The ground-state spin of Mn₇ as a gyroelongated triangular pyramid

Sites 1, 2, 3 are Mn⁴⁺ (s = 3/2); sites 4, 5, 6, 7 are Mn³⁺ (s = 2). H = Σ J Sᵢ·Sⱼ over 15 bonds (model values, cm⁻¹):
J = 60 on 1–7, 2–7, 3–7
J = 40 on 1–4, 1–5, 2–5, 2–6, 3–4, 3–6
J = 20 on 1–2, 1–3, 2–3
J = 4 on 4–5, 4–6, 5–6
Without diagonalizing, which total spin from 1/2 to 25/2 has the least energy E(S)? M is the total Sᶻ.

Bounds, including those in the coupled state's steps, are rounded outwards (lower ones down, upper ones up). Differences and the percentage come from the printed bounds.

Lieb–Mattis fails on the loop 1–2–3–1, with its 3 antiferromagnetic bonds. A best collinear state turns 4, 5, 6, 7 down and frustrates 1–2, 1–3, 2–3, 4–5, 4–6, 5–6, for an energy −1443 + 2×183 = −1077 and |M| = 7/2.

S(A) sums the spins on the sites A, and a ⊗ b → c gives the sizes of two spins and of their sum. In a coupled state Sᵢ acts as gᵢS(A) (projection theorem), with g = 1 at first. Joining A to B adds the energy K times the product S(A)·S(B), where K = Σ J gᵢgⱼ over the bonds between them:
  Align S(2,3) to 3: g = 1/2, inner bonds 20×2.25 = 45.
  Align S(4,5,7) to 6: g = 1/3, inner bonds 4×4 = 16.
  S₁ with S(4,5,7), 3/2 ⊗ 6 → 9/2: product (24.75 − 3.75 − 42)/2 = −10.5, K = 2×40×(1/3) + 60×(1/3) = 140/3, energy −490; g scales by (3.75 − 10.5)/24.75 = −3/11 and 14/11.
  S(1,4,5,7) with S₆, 9/2 ⊗ 2 → 13/2: product (48.75 − 24.75 − 6)/2 = 9, K = 2×4×(14/33) = 112/33, energy 336/11; g scales by (24.75 + 9)/48.75 = 9/13 and 4/13.
  S(1,4,5,6,7) with S(2,3), 13/2 ⊗ 3 → 7/2: product (15.75 − 48.75 − 12)/2 = −22.5, K = 2×20×(−27/143)×(1/2) + 2×40×(42/143)×(1/2) + 2×40×(4/13)×(1/2) + 2×60×(42/143)×(1/2) = 5420/143, energy < −852.79.
So min E ≤ 45 + 16 − 490 + 336/11 − 852.79 < −1251.2, with S = 7/2. A matrix-product state certifies E(7/2) ≤ −1280.4. Any sector with a lower bound above that is out.

Split H − 203M into solvable pieces, whose minima add up to a lower bound. M′ is a piece's own M:
  16 S₁·S(4,5) − 56M′ is least at 3/2 ⊗ 4 → 5/2: 16×(−7.5) − 56×(5/2) = −260; likewise S₂·S(5,6) and S₃·S(4,6)
  S₁·S(4,7) − 3M′ is least at 3/2 ⊗ 4 → 5/2: −7.5 − 3×(5/2) = −15; likewise S₁·S(5,7), S₂·S(5,7), S₂·S(6,7), S₃·S(4,7) and S₃·S(6,7)
  2 S(1,4,5)² − 14M′ is least at spin 5/2: 2×8.75 − 14×(5/2) = −17.5; likewise S(2,5,6)² and S(3,4,6)²
  10 S(1,2,3,7)² − 13M′ is least at spin 1/2: 10×0.75 − 13×(1/2) = 1
  19 S(1,2)·S(5,7) − 57M′ is least at 3 ⊗ 4 → 2: 19×(−13) − 57×2 = −361; likewise S(1,3)·S(4,7) and S(2,3)·S(6,7)
Bonds in several pieces get their full J: 19 + 16 + 4 + 1 = 40 on 1–4; 20 + 2×19 + 2×1 = 60 on 1–7 (and bonds equivalent by symmetry). The pieces' fields total 2×57 + 56 + 14 + 13 + 2×3 = 203 on 1, 2, 3; 57 + 2×56 + 2×14 + 2×3 = 203 on 4, 5, 6; 3×57 + 13 + 6×3 = 202 on 7. The field missing on single spins costs at most 1×2 = 2. Subtract the squares' s(s+1) terms, 267. The sum is −3×260 − 6×15 − 3×17.5 + 1 − 3×361 − 2 − 267 = −2273.5, so at M = S, E(S) ≥ −2273.5 + 203S. That reaches −1280.4 at S ≈ 4.89, and excludes S ≥ 11/2.

A moment bound minimizes ⟨H⟩ requiring only ⟨O†O⟩ ≥ 0 for spin polynomials O of a given degree (at degree 3, scalars and vectors on connected sites), and that S² acts as S(S+1) in the moments used. Optimality adds two facts about a sector's lowest state: ⟨[H, Sᵢ·Sⱼ×Sₖ]⟩ = 0, and ⟨[O, [H, O]]⟩ ≥ 0 for O = Σ c Sᵢ·Sⱼ. Certified bounds on E(S) (costs are for S = 7/2), with a dash where one wasn't run:
S | multiplets | degree 1 (6 moments, <0.1 s) ≥ | degree 2 (56, <0.1 s) ≥ | + optimality (56, 0.1 s) ≥ | + degree 3 (347, 0.8 s) ≥ | trial ≤
1/2 | 334 | −1353.5 | −1058.8 | – | – | –
3/2 | 600 | −1475.7 | −1134.9 | – | – | –
5/2 | 750 | −1587.4 | −1209.9 | −1209.7 | −1205.1 | −1202.7
7/2 | 772 | −1693.2 | −1282.6 | −1281.9 | −1280.5 | −1280.4
9/2 | 688 | −1552.8 | −1136.8 | −1135.2 | −1130.1 | −1129.9
The spins not listed are already excluded.

Degree 1 removes none; degree 2 removes S = 1/2, 3/2, 5/2 and 9/2. E(7/2) is enclosed to 0.1 cm⁻¹ (0.0078% of 1280.4). So the ground state has S = 7/2, as the collinear state suggests. The lowest level of another spin lies between −1205.1 + 1280.4 = 75.3 and −1202.7 + 1280.5 = 77.8 cm⁻¹ higher.

Uncertified mean ⟨Sᶻᵢ⟩ at M = S = 7/2 in the last relaxation (trial state in brackets): −1.12 (−1.12) on {1,2,3}, 1.75 (1.75) on {4,5,6}, 1.59 (1.59) on {7}. Over all sites they add up to M, apart from rounding.